Bounds from concavity in the spinless t–V model on the orthogonal-dimer chain at n = 1/4

Spinless fermions move on an infinite one-dimensional lattice with sites A, B, C and D in each cell. Each cell's bonds, with the far end's cell offset in brackets, are of three types:
  α (sides): A–B, A–C, B–D, C–D, with t = 1, V = 1
  β (dimers): B–C, with t = 0.5, V = 0.5
  γ (dimers): D–A(1), with t = 0.5, V = 0.5
Each site has three bonds.

  H = Σ_bonds [−t T_ij + V n_i n_j],

with T_ij = c†_i c_j + h.c. and n_i = c†_i c_i. There are n = 1/4 fermions per site, or 1 per cell, and e is the ground-state energy per site. Let x = 0.5 be the hopping on the β and γ bonds. What do energy bounds at other values of x prove about w = ⟨∂H/∂x⟩ per site, in any ground state at x = 0.5?

Bounds on e and w are rounded outwards (lower ones down, upper ones up). Gaps come from the printed numbers.

Here w = −0.25⟨T_ij on β bonds⟩ − 0.25⟨T_ij on γ bonds⟩, averaged over equivalent terms. The ground state at x = 0.5 is a trial state at any other x, so e(x) ≤ e(0.5) + (x − 0.5)w. A lower bound at a larger x therefore limits w from below, and one at a smaller x from above.

Lower bounds come from Anderson's argument. In a symmetry-averaged state equivalent terms have equal means, so one cell of H − μ Σ n_i has the same mean as any cluster operator h with the same total coefficient for each type of term. That mean is at least the lowest level of h over all particle numbers. The equivalent sites are A ~ D and B ~ C. The coefficients are optimized on the sites D0 A1 B1 C1 D1 A2, and then on A0 B0 C0 D0 A1 B1 C1 D1 A2 B2 C2 D2 A3, in 2 s a point. Sites are named by position, so B1 is site B of cell 1. Upper bounds are from matrix-product states of bond dimension up to 30. The gap between the two is given relative to the energy that the upper bound gains over uncorrelated sites, filled at random.

At x = 0.5, with sites numbered from 1 as listed, the coefficients on six sites, at μ = −0.88, round to
  h = −4(T_23 + T_24 + T_35 + T_45)/4 − 0.5 T_34 − 0.5(T_12 + T_56)/2 + 4(n_2 n_3 + n_2 n_4 + n_3 n_5 + n_4 n_5)/4 + 0.5 n_3 n_4 + 0.5(n_1 n_2 + n_5 n_6)/2 + 1.76(n_2 + n_5)/2 + 1.76(n_3 + n_4)/2.
With 0, 1, 2, … fermions the lowest levels are about 0.00, −1.405, −1.404, −1.33, 0.37, 3.50, 8.52. The proved minimum gives e ≥ [−1.4052 − 0.88]/4 = −0.5713. A separate certificate, not shown, has less rounded coefficients, and its own minimum over all particle numbers gives −0.5712.

At x = 1, the coefficients on six sites, at μ = −1.18, round to
  h = −4(T_23 + T_24 + T_35 + T_45)/4 − T_34 − (T_12 + T_56)/2 + 4(n_2 n_3 + n_2 n_4 + n_3 n_5 + n_4 n_5)/4 + 0.5 n_3 n_4 + 0.5(n_1 n_2 + n_5 n_6)/2 + 0.24(n_1 + n_6)/2 + 2.12(n_2 + n_5)/2 + 2.36(n_3 + n_4)/2.
The levels are about 0.00, −1.490, −1.493, −1.29, 0.76, 4.67, 9.72. The proved minimum gives e ≥ [−1.4928 − 1.18]/4 = −0.6682. A separate certificate with less rounded coefficients gives −0.6679.

The table's other lower bounds, including all those on 13 sites, come from separate certificates that are not shown. Unless stated otherwise, what follows uses the better lower bound in each row.
x | lower bound, 6 sites | lower bound, 13 sites | upper bound | uncorrelated sites | gap
0 | −0.4930 | −0.4929 | – | – | –
0.125 | −0.5101 | −0.5097 | – | – | –
0.25 | −0.5290 | −0.5278 | −0.5277 | 0.0781 | 0.017%
0.375 | −0.5494 | −0.5472 | – | – | –
0.5 | −0.5712 | −0.5677 | −0.5674 | 0.0781 | 0.046%
0.75 | −0.6179 | −0.6115 | – | – | –
1 | −0.6679 | −0.6587 | −0.6577 | 0.0781 | 0.14%
1.5 | −0.7745 | −0.7605 | – | – | –
2 | −0.8869 | −0.8693 | – | – | –

The chords from x = 0.5 are:
  to 0: w ≤ (−0.5674 + 0.4929)/0.5 ≤ −0.149
  to 0.125: w ≤ (−0.5674 + 0.5097)/0.375 ≤ −0.153
  to 0.25: w ≤ (−0.5674 + 0.5278)/0.25 ≤ −0.158
  to 0.375: w ≤ (−0.5674 + 0.5472)/0.125 ≤ −0.161
  to 0.75: w ≥ (−0.6115 + 0.5674)/0.25 ≥ −0.177
  to 1: w ≥ (−0.6587 + 0.5674)/0.5 ≥ −0.183
  to 1.5: w ≥ (−0.7605 + 0.5674) ≥ −0.194
  to 2: w ≥ (−0.8693 + 0.5674)/1.5 ≥ −0.202
So −0.177 ≤ w ≤ −0.161, from x = 0.75 and 0.375. The trial state has −0.167 (uncertified). With six sites the range is −0.201 to −0.153.

At x = 0.25 the best chords go to 0.375 and 0.125: w ≥ (−0.5472 + 0.5277)/0.125 ≥ −0.156 and w ≤ (−0.5277 + 0.5097)/0.125 ≤ −0.144, against −0.150 in the trial state.
At x = 1 the best chords go to 1.5 and 0.75: w ≥ (−0.7605 + 0.6577)/0.5 ≥ −0.206 and w ≤ (−0.6577 + 0.6115)/0.25 ≤ −0.184, against −0.193 in the trial state.
Thus w falls by at least 0.028 from x = 0.25 to 1. Concavity also fills in the table: e(0.625) is at least the average of −0.5677 and −0.6115, so at least −0.5896, and at most −0.5674 + 0.125 × (−0.161) ≤ −0.5875.